Relaxation rate of a birth–death process with cooperative self-activation

A count n = 0, 1, 2, … rises by one at rate b(n) = 2 + 16n²/(n² + 25) (inflow + cooperative self-activation) and falls by one at rate d(n) = 4n + 8n/(n + 2) (decay + Michaelis–Menten removal). Bound the generator's gap Δ, with no cut-off on n.

Bounds are rounded outwards (lower ones down, upper ones up), and the constant B in Hardy's inequality is rounded up. Percentages come from the printed bounds.

For any observable f, the differences f(n+1) − f(n) decay under a tridiagonal matrix whose row n is −d(n), a(n) = b(n) + d(n+1), −b(n+1). Constants drop out, so its lowest level is Δ. A positive trial vector with successive ratios v(n) gives Chen's Barta-type bound Δ ≥ inf κ(n), κ = a(n) − d(n)/v(n−1) − b(n+1)v(n).
With v = 1, κ = (4n⁶ + 28n⁵ + 284n⁴ + 500n³ + 1240n² + 8200n + 23600)/[(n + 3)(n + 2)(n² + 2n + 26)(n² + 25)], and runs 236/39, 3.74, 2.77, 2.52, 2.62, 2.84, …. Its least value is at n = 3, so Δ ≥ 2.52.
With v = 4/3, κ = (3n⁷ + 21n⁶ + 189n⁵ + 1339n⁴ + 2630n³ + 9862n² + 34100n + 60600)/[3(n + 3)(n + 2)(n² + 2n + 26)(n² + 25)], and runs 202/39, 4.01, 3.69, 3.98, 4.62, 5.46, …. Its least value is at n = 2, so Δ ≥ 3.69.

From π(n+1)/π(n) = b(n)/d(n+1), the equilibrium π runs 0.720, 0.216, 0.047, 0.012, 0.0034, …, with median 0. Hardy's inequality gives Δ ≥ 1/(4B), where B is the largest product of a tail's probability and the resistance Σ1/(πb) between it and the median. From the unrounded π, the largest is 0.280 × 0.694 for n ≥ 1. So Δ ≥ 1/(4 × 0.195) ≥ 1.28.

To force κ ≥ x, take p(n) = b(n+1)v(n) from the pivots p(n) = a(n) − x − b(n)d(n)/p(n−1). Long values of b, d and a are shown to five digits, but used unrounded:
n | b | d | a | p at x = 4.5, rounded down | at 4.6, up
0 | 2 | 0 | 26/3 | 4.16 | 4.07
1 | 34/13 | 20/3 | 190/13 | 5.92 | 5.74
2 | 122/29 | 12 | 3046/145 | 7.97 | 7.62
3 | 106/17 | 16.8 | 1406/51 | 9.92 | 9.23
4 | 338/41 | 64/3 | 9746/287 | 11.7 | 10.4
5 | 10 | 180/7 | 40 | 13.5 | 10.7
6 | 698/61 | 30 | 45.665 | 15.7 | 8.99
7 | 466/37 | 308/9 | 9434/185 | – | −1.54
As p(6) ≥ (6/5)b(7), continue with v = 6/5. Then κ(7 + j) − 4.5 ≥ (20j⁷ + 1037j⁶ + 23653j⁵ + 309019j⁴ + 2477891j³ + 11946842j² + 30967258j + 31462660)/[30(j + 9)(j + 10)(j² + 14j + 74)(j² + 16j + 89)] ≥ 0, so Δ ≥ 4.5. The pivot −1.54 shows that a finite block has a level at or below 4.6, so Δ ≤ 4.6.

The same two tests, with x optimized:
pivots kept | tail v | Δ ≥ | Δ ≤ | width over the best upper bound | seconds
2 | 11/8 | 3.70 | 6.52 | 62% | 0.3
4 | 9/7 | 4.40 | 5.15 | 16% | 0.3
6 | 11/10 | 4.5380 | 4.73 | 4.2% | 0.3
9 | 21/20 | 4.54517 | 4.563 | 0.39% | 0.3
11 | 21/20 | 4.54553 | 4.5481 | 0.057% | 0.3
13 | 51/50 | 4.54563 | 4.54589 | 0.0057% | 0.3
15 | 51/50 | 4.54563 | 4.54566 | <0.001% | 0.3

So 4.54563 ≤ Δ ≤ 4.54566, a width of under 0.001% of the upper bound. Hardy reaches 28% of that bound, and v = 4/3 reaches 81%. The test function n has ⟨b⟩/Var n ≈ 2.32/0.481, about 1.06 times that bound (uncertified).